Temple's bound with a proved gap for a 12-site piece of the triangular lattice in the Hubbard model

The sites, with one orbital each, lie on a triangular grid:

 1   2
       3   4   5   6
     7       8   9
  10  11  12

The 16 nearest-neighbour bonds are 1–2–3–4–5–6, 8–9, 10–11–12, 3–7, 4–8, 5–8, 5–9, 6–9, 7–10, 7–11 and 8–12. The Hamiltonian is H = −t Σ hᵢⱼ + U Σ nᵢ↑nᵢ↓, where hᵢⱼ = Σσ (c†ᵢσ cⱼσ + h.c.) hops along a bond. Here t = −1 and U = 3, so energies are in units of |t|.

With three electrons and total spin 1/2, this finite lattice model has 572 multiplets, with energies E₀ ≤ E₁ ≤ …. We bound E₀ from both sides, using only products of the Hamiltonian with vectors.

Bounds are rounded outwards: lower ones (including Temple's ρ) down, and upper ones (the mean energies) up. Differences and percentages come from the printed numbers.

Temple's inequality says that a state with mean energy m and variance σ² gives E₀ ≥ m − σ²/(ρ − m), provided that m < ρ ≤ E₁. It follows from ⟨(H − E₀)(H − ρ)⟩ ≥ 0. A Ritz value for E₁ is an upper bound, so it can't serve as ρ. But the repulsion is positive, so no level Eⱼ falls as U grows, and at U = 0 all are known. The one-electron levels are −2.2315, −1.8230, −1.3859, −1.2923, −1, −0.5866, −0.2383, 0.7055, 0.8666, 1.5604, 2.3217 and 3.1034. Listing their occupations from the lowest up, the free doublets begin:

level | occupations | energy
E₀ | 21 | −6.2860
E₁ | 12 | −5.8775
E₂ | 201 | −5.8489
E₃ | 2001 | −5.7553
E₄ | 20001 | −5.4630
E₅–E₆ | 111 | −5.4404

The free E₁ gives ρ = −5.878, but at U = 3 the best trial state has m = −5.8832187, which leaves little room. So start from E₄ ≥ −5.463 and raise U in steps, with the start and the steps planned from the numerical low spectrum up to the final U. Eⱼ ≥ x means that at most j levels lie below x, so finding i of them in a window under x leaves at most j − i below the window, there and at all larger U. Residuals verify each value to 10⁻⁴ (<0.01 s in all, without the planning).

U | known | eigenvalues found below that | conclusion
3 | E₄ ≥ −5.463 | −5.4723, −5.5196, −5.5640 | E₁ ≥ −5.565

So ρ = −5.565 is valid at U = 3, whereas such a chain from E₂ or E₃ is estimated to end near −5.86 or −5.80. The trial states are Lanczos vectors grown from the free ground doublet, which has Σ⟨nᵢ↑nᵢ↓⟩ = 0.0005 + 0.0092 + 0.0699 + 0.0384 + 0.0015 + 0.0006 + 0.0182 + 0.0557 + 0.0067 + 0.00005 + 0.0094 + 0.0202 ≈ 0.2304, and so m ≈ −6.2860 + 3×0.2304. The tridiagonal matrix begins with −5.60, 1.46, −0.42, 1.14, 0.72 on its diagonal and 1.26, 2.60, 2.83, 3.14 beside it. Lehmann's bound is Temple's for the vector of the same Krylov space that makes it highest. Widths are shares of the 0.288 that m gains in all.

Lanczos steps | m ≥ E₀ | σ² | ρ − m | Temple | width | Lehmann | width
0 | −5.59524 | 1.595 | 0.03024 | −58.4 | 18335% | −58.4 | 18335%
1 | −5.814 | 0.197 | 0.249 | −6.61 | 276% | −6.53 | 249%
2 | −5.857 | 0.0752 | 0.292 | −6.12 | 91% | −6.04 | 64%
3 | −5.8718 | 0.0263 | 0.3068 | −5.958 | 30% | −5.928 | 20%
4 | −5.877 | 0.0110 | 0.312 | −5.913 | 13% | −5.898 | 7.3%
6 | −5.8806 | 0.00330 | 0.3156 | −5.892 | 4.0% | −5.8852 | 1.6%
8 | −5.8822 | 0.00218 | 0.3172 | −5.8891 | 2.4% | −5.8838 | 0.56%
10 | −5.88294 | 0.000804 | 0.31794 | −5.8855 | 0.89% | −5.88342 | 0.17%
12 | −5.88315 | 0.000185 | 0.31815 | −5.88374 | 0.20% | −5.88330 | 0.052%
15 | −5.8832187 | 0.0000183 | 0.3182187 | −5.883277 | 0.020% | −5.883240 | 0.0074%

Taking E₀ ≈ −5.8832187, after two steps the upper bound is off by 0.026 and Temple's by 0.24. The inequality allows the admixed states to sit at ρ, 0.318 above E₀, while their typical excitation energy σ²/(m − E₀) is 0.0752/0.026 ≈ 2.9. Temple's last bound is −5.883277, and Lehmann's best gives −5.883240 ≤ E₀ ≤ −5.8832187. This doublet is nondegenerate, with the next at least 0.3182187 higher.